Delsarte–Yudin bounds for 82 particles on the sphere S⁵ with the Riesz repulsion 1/r^(3/2)

N = 82 classical particles lie on the unit sphere in ℝ⁶, and r is the chord between two. The energy E sums 1/r^(3/2) over all 3321 pairs, and E₀ is its minimum.

Bounds are rounded outwards (lower ones down, upper ones up). Gaps come from the printed bounds.

With t = x·y = 1 − r²/2, a pair has f(t) = 1/(2 − 2t)^(3/4). The zonal polynomials of S⁵ are P₁ = t, P₂ = (6t² − 1)/5, P₃ = (8t³ − 3t)/5, P₄ = (80t⁴ − 48t² + 3)/35, P₅ = (24t⁵ − 20t³ + 3t)/7, P₆ = (112t⁶ − 120t⁴ + 30t² − 1)/21, P₇ = (128t⁷ − 168t⁵ + 60t³ − 5t)/15, … By the addition theorem, each structure factor S_k = 1 + (1/41) Σ_pairs P_k(t) is a sum of squares. For h = Σ c_k P_k,
E = 3362 c₀ − 41 h(1) + Σ_pairs (f − h) + 41 Σ_(k≥1) c_k S_k,
so E₀ ≥ 3362 c₀ − 41 h(1) if h ≤ f and c₁, c₂, … ≥ 0.

Where should h touch f? The uniform moments are ⟨t^j⟩ = 0, 1/6, 0, 1/16, 0, 1/32, 0, … If S₁ to S_m vanished, a particle's 81 partners would have Σ t^j = 82⟨t^j⟩ − 1 = −1, 38/3, −1, 33/8, −1, 25/16, −1, … up to j = m. Rule m, the Gauss or Radau quadrature for these sums, puts w partners at each root t of a polynomial. As f's derivatives are nonnegative, its Hermite interpolant there is an h ≤ f. Each has c_k ≥ 0, and proves E₀ ≥ 41 Σ w f. The last column is the rule's own 1 + Σ w P_(m+1)(t), which no real configuration can make negative. All entries are calculated from the unrounded t and w.
m | polynomial | t (w) | f(t) | lower bound | S_(m+1)
1 | 81t + 1 | −0.012 (81) | 0.5892 | 1956 | −15
2 | (t + 1)(48t − 7) | −1 (11.18), 0.146 (69.82) | 0.3536, 0.6692 | 2077 | −16
3 | 45t² + 3t − 7 | −0.429 (38.35), 0.362 (42.65) | 0.4549, 0.8334 | 2172.5 | −4.8
4 | (t + 1)(56t² − 8t − 7) | −1 (2.64), −0.289 (44.67), 0.432 (33.69) | 0.3536, 0.4914, 0.9089 | 2193.8 | −4.2
5 | 88t³ + 24t² − 27t − 3 | −0.660 (13.89), −0.105 (41.63), 0.492 (25.48) | 0.4067, 0.5517, 0.9880 | 2205.40 | −0.31
6 | (t + 1)(320t³ + 72t² − 96t − 9) | −1 (0.25), −0.630 (14.99), −0.090 (40.78), 0.495 (24.98) | 0.3536, 0.4121, 0.5573, 0.9930 | 2205.83 | 2.9
At m = 7, 40t⁴ + 280t³ + 60t² − 84t − 9 has a root outside (−1, 1). Rule 6 has S₈ = 3.1, S₉ = −1.2, S₁₀ = 0.29, S₁₁ = 1.4, S₁₂ = 1.4.

For an explicit h of degree 6, round the nodes to −1, −0.6, −0.6, −0.1, −0.1, 0.5, 0.5 (doubled where h is tangent). Calculated unrounded and shown to 5 decimals, f's divided differences are
order 0: 0.35355, 0.41796, 0.41796, 0.55358, 0.55358, 1, 1
order 1: 0.16102, 0.19592, 0.27124, 0.37744, 0.74403, 1.5
order 2: 0.08724, 0.15064, 0.2124, 0.61097, 1.25995
order 3: 0.07045, 0.12352, 0.36234, 1.08163
order 4: 0.05898, 0.2171, 0.6539
order 5: 0.10542, 0.39709
order 6: 0.19445
h = 0.35355 + 0.16102(t + 1) + 0.08724(t + 1)(t + 0.6) + 0.07045(t + 1)(t + 0.6)² + 0.05898(t + 1)(t + 0.6)²(t + 0.1) + 0.10542(t + 1)(t + 0.6)²(t + 0.1)² + 0.19445(t + 1)(t + 0.6)²(t + 0.1)²(t − 0.5)
= 0.59443 + 0.44235t + 0.36992t² + 0.35751t³ + 0.46948t⁴ + 0.47487t⁵ + 0.19445t⁶
= 0.69151 + 0.66546 P₁ + 0.60377 P₂ + 0.47077 P₃ + 0.29655 P₄ + 0.1385 P₅ + 0.03646 P₆.
Here f − h = (t + 1)(t + 0.6)²(t + 0.1)²(t − 0.5)² f⁽⁷⁾(ξ)/5040 ≥ 0, h(1) = 2.90302 and E₀ ≥ 2205.8.

Rule 6 violates S₉ ≥ 0. Linear programs go further, with h ≤ f proved in interval arithmetic.
degree | k > 6 held at S_k ≈ 0 | nearest shells t (w) with w ≥ 0.01, uncertified | lower bound | next S_k ≤ −0.002 (k ≤ 22) | seconds
9 | 9 | −0.472 (11.39), −0.065 (37.76), 0.499 (24.46) | 2206.14 | S₁₀ = −0.21 | 0.07
10 | 9, 10 | −0.416 (11.15), −0.058 (36.41), 0.499 (24.39) | 2206.16 | – | 0.07

The best of 931 numerical descents has, numerically, 13 kinds of site, with t from −0.983 to 0.620. Its verified energy gives 2206.16 ≤ E₀ ≤ 2208.41. Random positions average 2351.5, so the correlation energy (the amount that the upper bound saves) is 143.1. Relative to the correlation energy, the gap is 176% at degree 1, 92% at 2, 25% at 3, 10% at 4, 2.1% at 5, 1.8% at 6, 1.6% at 9 and 1.6% at 10.

Of the remaining gap of 2.25, Σ (f − h) supplies 65.5% (all shares are uncertified, and from unrounded values). Here the trial's pairs are assigned to the relaxed optimum's nearest shell in t:
r | partners, relaxed | partners, trial | share of gap
1.001 | 24.4 | 24.41 | 41.0%
1.455 | 36.4 | 37.95 | 7.8%
1.683 | 11.2 | 9.8 | 0.9%
1.848 | 9.05 | 8.83 | 15.8%
The S_k supply 34.5%. Forbidding P_k at degree 10 adds the last column to the relative gap. A 0 means zero within the solvers' tolerance.
k | c_k | relaxed S_k | trial S_k | share of gap | loss
1 | 0.657 | 0 | 3.9×10⁻⁷ | under 0.1% | 532%
2 | 0.580 | 0 | 0.00036 | 0.4% | 153%
3 | 0.436 | 0 | 0.0032 | 2.6% | 74%
4 | 0.246 | 0 | 0.027 | 12.0% | 21%
5 | 0.101 | 0 | 0.045 | 8.4% | 7.0%
6 | 0 | 0.081 | 0.57 | 0% | 0
7 | 0 | 3.0 | 2.3 | 0% | 0
8 | 0 | 2.2 | 2.1 | 0% | 0
9 | 0.0201 | 0 | 0.23 | 8.4% | 0.23%
10 | 0.00416 | 0 | 0.36 | 2.7% | 0.013%

No slack term can exceed the gap, so a ground state has every r ≥ 0.36 (by interval bounds on the last f − h; the trial's least is 0.871) and S₁ ≤ 2.25/(41c₁) ≤ 0.084, or |Σx| ≤ 2.7.